Gap of a frustration-free condensate with 3 modes

N bosons with annihilators a, b, c have the Hamiltonian H/N, where H = B₁†B₁ and
B₁ = 4ac − b²
Bound the least nonzero level Δ as N → ∞.

All bounds are rounded outwards (lower ones down, upper ones up). The percentage width comes from the printed bounds.

H is a sum of positive terms hᵢⱼ, one for each pair of particles. On monomials in the creation operators it acts by differentiation, and is an integer matrix. It conserves n(b) + 2n(c). Two particles: H = [[16,−8], [−4,2]] on ac,b²; and H = 0 on any other pair. So a pair term has norm 18.

Upper bounds. A condensate φ on which every B vanishes has zero energy. Move one boson to an eigenvector of the weighted sum of ∇B∇Bᵀ/|φ|². That state is an eigenstate of H/N up to an error of order 1/√N, so each nonzero eigenvalue x is at least Δ. A search for condensates with low x gave these examples. By amplitudes a:b:c,
1:0:0 has [[0,0,0], [0,0,0], [0,0,16]], x²(x − 16) = 0, so Δ ≤ 16.
0:0:1 has [[16,0,0], [0,0,0], [0,0,0]], x²(x − 16) = 0, so Δ ≤ 16.
1:2:1 has [[8,−8,8], [−8,8,−8], [8,−8,8]]/3, x²(x − 8) = 0, so Δ ≤ 8.
1:4:4 has [[256,−128,64], [−128,64,−32], [64,−32,16]]/33, x²(11x − 112) = 0, so Δ ≤ 112/11.

Lower bounds. H² sums products of pair terms that coincide (≥ 0), share one particle (T) or are disjoint (R ≥ 0). If T + tR ≥ κH for n particles and some fixed t, averaging over the n-subsets of N particles gives T + tR(n − 3)/(N − 3) ≥ κH(N − 2)/(n − 2). For large N the left side is at most H², so Δ ≥ κ/(n − 2). For n = 3, κ is the least generalized eigenvalue away from the zero mode. On the classes of connected states on which H acts, leaving out repeated spectra:
a²c,ab²: H = [[32,−8], [−8,2]], T = [[512,−128], [−128,32]], κ = 16
abc,b³: H = [[16,−24], [−4,6]], T = [[64,−96], [−16,24]], κ = 4
So Δ ≥ 4.
For n = 4, t = 1, κ is the least generalized eigenvalue away from the zero mode. On the classes of connected states on which H acts, leaving out repeated spectra:
a³c,a²b²: H = [[48,−8], [−12,2]], T + R = [[1536,−256], [−384,64]], κ = 32
a²bc,ab³: H = [[32,−24], [−8,6]], T + R = [[640,−480], [−160,120]], κ = 20
a²c²,ab²c,b⁴: H = [[64,−8,0], [−16,18,−48], [0,−4,12]], T + R = [[3072,−512,384], [−1024,320,−576], [64,−48,120]], κ² − 58κ + 448 = 0, κ = 29 − √393
So Δ ≥ 4.58.

Lower bounds on Δ as n grows. Knabe's version uses only the n-particle gap ε and the pair term's norm, and the other columns are κ/(n − 2):
n | largest matrix | gap ε of H ≥ | Knabe (ε − 18)/(n − 2) | t = 0 | t = 1 | t = 100 | seconds
3 | 2 | 22 | 4 | 4 | 4 | 4 | 0.03
4 | 3 | 27.17 | 4.585 | 4 | 4.587 | 5.31 | 0.04
5 | 3 | 33.37 | 5.12 | 4 | 5.12 | 6.16 | 0.04
7 | 4 | 48.05 | 6.01 | 4 | 6.01 | 6.99 | 0.06
10 | 6 | 72.5 | 6.81 | 4 | 6.81 | 7.43 | 0.1
15 | 8 | 113.2 | 7.32 | 4 | 7.32 | 7.66 | 0.2
25 | 13 | 193.6 | 7.63 | 4 | 7.63 | 7.81 | 0.3

So 7.81 ≤ Δ ≤ 8, a width of 2.4% of the upper bound. A worst state (uncertified) at n = 25, t = 100 has mean composition 16.6:66.8:16.6%, against 17:67:17% (100% in all before rounding) for the best condensate above.